Temple and Schur bounds for Fe₄ as a sulfide-bridged cubane

Sites 1, 2, 4 are Fe²⁺ (s = 2); site 3 is Fe³⁺ (s = 5/2). H = Σ J Sᵢ·Sⱼ over 6 bonds (model values, cm⁻¹):
J = 180 on 1–2, 2–4
J = 150 on 1–4
J = 130 on 1–3
J = 100 on 2–3, 3–4
Bound E(S), the lowest energy of total spin S, and find the ground state's spin.

Bounds are rounded outwards (lower ones down, upper ones up), and the squared elements w and the terms of Schur's sum are rounded up. Errors and differences come from the printed numbers.

With S(…) summing spins, H is H₀ = 150 S₁·S₄ + 180 S(1,4)·S₂ + 100 S(1,2,4)·S₃ plus V = 30 S₁·S₃. If S(1,4) and S(1,2,4) have spins a and b, H₀ has Kambe's levels ε = −15 a(a+1) + 40 b(b+1) + 50 S(S+1) − 1877.5. Also 30 S₁·S₃ ≥ −30×2×(5/2 + 1) = −210.

By Weyl, a sector's nth level is at least its nth ε − 210; ρ is this bound for n = 2. Its first Kambe state has ⟨H⟩ = η ≥ E, where each bond of V adds J × projection factors × the dot product of the groups it joins. V's squared elements w to other states follow from 6j symbols, and only nonzero ones are listed. Temple gives E ≥ η − Σw/(ρ − η) if η < ρ. The Schur complement gives E ≥ L if L < ρ and Σ w/(ε − 210 − L) ≤ η − L.

S = 1/2, 9 multiplets: (a, b) = (4, 2) at ε = −1900, (3, 2) at −1780, (2, 2) at −1690, (4, 3) at −1660, …
  η = −1900 + 30×(5/6)×(−7) = −2075, and ρ = −1990.
  To (3, 2) at −1780: w = 30²×7/4 = 1575
  To (4, 3) at −1660: w = 30²×25/72 = 312.5
  To (3, 3) at −1540: w = 30²×1/168 < 5.358
  Temple: E ≥ −2075 − 1892.858/85 ≥ −2097.27.
  Schur: L = −2091.89 works, as 1575/101.89 + 312.5/221.89 + 5.358/341.89 ≤ 15.458 + 1.409 + 0.016 = 16.883 ≤ 16.89.

S = 3/2, 15 multiplets: (a, b) = (3, 1) at ε = −1790, (4, 2) at −1750, (2, 1) at −1700, (1, 1) at −1640, …
  η = −1790 + 30×(−7/2) = −1895, and ρ = −1960.
  To (4, 2) at −1750: w = 30²×81/40 = 1822.5
  To (2, 1) at −1700: w = 30²×49/10 = 4410
  To (3, 2) at −1630: w = 30²×63/40 = 1417.5
  To (2, 2) at −1540: w = 30²×9/50 = 162
  Temple fails, as η ≥ ρ.
  Schur: L = −1999.67 works, as 1822.5/39.67 + 4410/89.67 + 1417.5/159.67 + 162/249.67 ≤ 45.942 + 49.181 + 8.878 + 0.649 = 104.65 ≤ 104.67.

Diagonalization certifies −2084.3950 ≤ E(1/2) ≤ −2084.3949. Errors from that upper end, relative to η − E ≈ −2075 + 2084.3949 = 9.3949, with Schur and Ritz keeping the lowest Kambe states exactly:
  Weyl: ≥ −2110 (273%)
  Temple: ≥ −2097.27 (137%)
  1 state: ≥ −2091.89 (80%), ≤ −2075 (100%)
  2 states: ≥ −2085.05 (7.0%), ≤ −2082.95 (15%)
  3 states: ≥ −2084.53 (1.4%), ≤ −2083.56 (8.9%)
  5 states: ≥ −2084.426 (0.33%), ≤ −2084.26 (1.4%)
  8 states: ≥ −2084.3952 (<0.01%), ≤ −2084.3942 (<0.01%)
Second-order perturbation theory, −2075 − 1575/120 − 312.5/240 − 5.358/360 ≈ −2089.44, is too low by 54% of η − E.

For other spins Weyl gives E(5/2) ≥ −1750 from (3, 1), E(7/2) ≥ −1400 from (3, 1), E(9/2) ≥ −910 from (4, 2), and no less for the rest. So S = 1/2 is lowest, by between −1999.67 + 2084.3949 = 84.7249 and −1895 + 2084.395 = 189.395 cm⁻¹.